Bounds on the addition energy of a Möbius ladder with 5 rungs in the Hubbard model

The 10 sites have one orbital each, and the 15 bonds are 1–2–…–10, 1–6, 1–10, 2–7, 3–8, 4–9 and 5–10. The Hamiltonian is H = −t Σ hᵢⱼ + U Σ nᵢ↑nᵢ↓, where hᵢⱼ = Σσ (c†ᵢσ cⱼσ + h.c.) hops along a bond. Here t = 1 and U = 3, so energies are in units of t.

E(N) is the lowest energy of this finite lattice model with N electrons and any spin. We bound Δ = E(10) + E(8) − 2E(9).

Bounds are rounded outwards (lower ones down, upper ones up). Differences and percentages come from the printed numbers.

The one-electron levels are ±3, ±1.618 (twice) and ±0.618 (twice), so nine free electrons leave an open shell, with three in the two orbitals at −0.618.

energy | N = 8 | N = 9 | N = 10 | second difference
free electrons | −13.708 | −14.326 | −14.944 | 0.000
least interaction energy | 0 | 0 | 0 | 0
best determinant found (upper bounds) | −9.208 | −8.458 | −7.842 | −0.134
Lanczos vector (upper bounds) | −10.125 | −9.556 | −8.883 | 0.104

The Lanczos vectors have spins 1, 1/2 and 0. To prove Δ > 0, lower bounds on E(8) and E(10) must add up to more than 2×(−9.556) = −19.112. For each N we minimize ⟨H⟩ over moments for which ⟨A†B⟩ is a positive semidefinite matrix and ⟨A†(Σnᵢ − N)⟩ = 0, averaging over the 20 permutations of the sites that preserve H, and verify the dual solution in interval arithmetic. For N = 9 every multiplet has a member with total Sᶻ = ½, so that is fixed too. Rung 0 draws A and B from 1, cᵢσ, nᵢ, nᵢ↑nᵢ↓, cᵢ↑cᵢ↓ and the spins Sᵢ, and each later rung adds a family, all together with adjoints, spin-rotated images and i ↔ j.

rung | added | most moments | seconds | E(8) ≥ | E(9) ≥ | E(10) ≥ | Δ ≥ | Δ ≤
0 | – | 53 | 0.09 | −13.709 | −14.327 | −14.945 | −9.542 | 9.646
1 | nᵢ↓cᵢ↑ on the 10 sites | 73 | 0.1 | −11.382 | −10.701 | −9.706 | −1.976 | 2.394
2 | Sᶻᵢcⱼ↑ + S⁻ᵢcⱼ↓ on the 15 bonds | 179 | 0.3 | −10.741 | −10.172 | −9.244 | −0.873 | 1.336
3 | Sᶻᵢcₖ↑ + S⁻ᵢcₖ↓ on the 20 pairs i, k two bonds apart | 439 | 0.9 | −10.514 | −9.985 | −9.092 | −0.494 | 0.962
4 | c†ⱼ↓cᵢ↑cᵢ↓ on the 15 bonds | 681 | 1.9 | −10.503 | −9.959 | −9.086 | −0.477 | 0.910
5 | nᵢcⱼ↑ on the 15 bonds | 976 | 5.0 | −10.459 | −9.881 | −9.034 | −0.381 | 0.754
6 | c†c and cc on all 45 pairs (the D, Q and G conditions) | 1280 | 9.7 | −10.380 | −9.806 | −9.012 | −0.280 | 0.604

No rung decides the sign of Δ, which the trial states put at 0.104. The last brackets on the three energies are 0.255, 0.250 and 0.129 wide, which makes that on Δ 0.884 wide, or 850% of the trial states' |Δ|.

Rung 6 gives these bounds when it is told less about the sector.

rung 6 with | E(8) ≥ | E(9) ≥ | E(10) ≥ | Δ ≥ | Δ ≤
no condition on Sᶻ | −10.380 | −9.854 | −9.012 | −0.280 | 0.700
only ⟨Σnᵢ⟩ = N | −10.380 | −9.855 | −9.013 | −0.281 | 0.702

These are some of the last rung's uncertified moments, with the symmetry-averaged trial states' in brackets.

moment | N = 8 | N = 9 | N = 10
⟨n₁⟩ | 0.800 (0.800) | 0.900 (0.900) | 1.000 (1.000)
Σ⟨nᵢ↑nᵢ↓⟩ | 0.746 (0.897) | 1.039 (1.197) | 1.457 (1.538)

Around other electron numbers, rung 6 gives:

N | E(N) ≥ | E(N) ≤ | Δ ≥ | trial Δ | Δ ≤
5 | −9.675 | −9.619 | – | – | –
6 | −10.622 | −10.568 | 0.875 | 1.129 | 1.237
7 | −10.586 | −10.388 | −0.226 | 0.083 | 0.479
8 | −10.380 | −10.125 | −0.142 | 0.306 | 0.816
9 | −9.806 | −9.556 | −0.280 | 0.104 | 0.604
10 | −9.012 | −8.883 | 1.154 | 1.654 | 1.912
11 | −6.806 | −6.556 | −0.280 | 0.104 | 0.604
12 | −4.380 | −4.125 | −0.142 | 0.306 | 0.816
13 | −1.586 | −1.388 | – | – | –